An electron in a nanocrystal of cubic symmetry with 24 facets

In nm, the crystal is cut out by 2x + y ≤ 6, with its images under every permutation and sign change of x, y and z. Bound the lowest eigenvalue λ of the continuum −∇² with hard walls, and the confinement energy 38.1λ/m meV for an effective mass of m = 0.25 electron masses.

Bounds are rounded outwards (lower ones down, upper ones up). Gaps, percentages and energies in meV come from the printed bounds.

facet | copies | corners | area | distance from (0, 0, 0) | copies×area/distance
2x + y = 6 | 24 | (2, 2, −2), (2, 2, 2), (3, 0, 0) | 2√5 | 6√5/5 | 40

The volume is 96, and a ball of that volume has a lower level (Faber–Krahn), so λ ≥ 1.223. A trial state that is constant on scaled copies of the surface gives λ ≤ π²Σ(area/distance)/(3×volume) ≈ π²×40.000/(3×96.000), at most 1.371.

The section at height z or −z has the area S = 24 − 2z² for 0 ≤ z ≤ 2 and 144 − 96z + 16z² for 2 ≤ z ≤ 3. By Faber–Krahn in the plane it costs at least V = (2.4048255…)²π/S, so the lowest level of −f″ + Vf is a lower bound. With each slab's least V, integrate −f″ + Vf = 1.13f downwards from f(3) = 0:

down to z | largest S | V ≥ | −f′/f
2.8 | 0.6400 | 28.3 | 6.69
2.6 | 2.560 | 7.09 | 3.48
2.4 | 5.760 | 3.15 | 2.31
2.2 | 10.24 | 1.77 | 1.67
2 | 16.00 | 1.13 | 1.25
1.8 | 17.52 | 1.03 | 0.985
1.6 | 18.88 | 0.962 | 0.795
1.4 | 20.08 | 0.904 | 0.646
1.2 | 21.12 | 0.860 | 0.524
1 | 22.00 | 0.825 | 0.419
0.8 | 22.72 | 0.799 | 0.325
0.6 | 23.28 | 0.780 | 0.239
0.4 | 23.68 | 0.767 | 0.158
0.2 | 23.92 | 0.759 | 0.081
0 | 24.00 | 0.757 | 0.0062

With no node and f still growing at the middle, λ ≥ 1.13. Among states even under x → −x, y → −y and z → −z, Liu's Crouzeix–Raviart bound (8964 faces) puts the first two levels above 1.19 and 3.7. Given the second, Lehmann–Goerisch turns each Ritz upper bound into a lower one, here with polynomials on 42 tetrahedra:

degree | functions | lower | upper | gap/upper | time
2 | 67 | 1.248 | 1.270 | 1.7% | 20 ms
3 | 210 | 1.2552 | 1.2570 | 0.14% | 30 ms
4 | 482 | 1.25579 | 1.25624 | 0.036% | 60 ms
6 | 1581 | 1.255976 | 1.256051 | 0.0060% | 0.2 s

With 1.255976 ≤ λ ≤ 1.256051, the energy is 191.410 to 191.423 meV, of which Faber–Krahn proves 97% and the slices 90%. The lowest level that is odd under x → −x lies in [2.5629, 2.5642], by the same method, so it is 199.16 to 199.38 meV higher.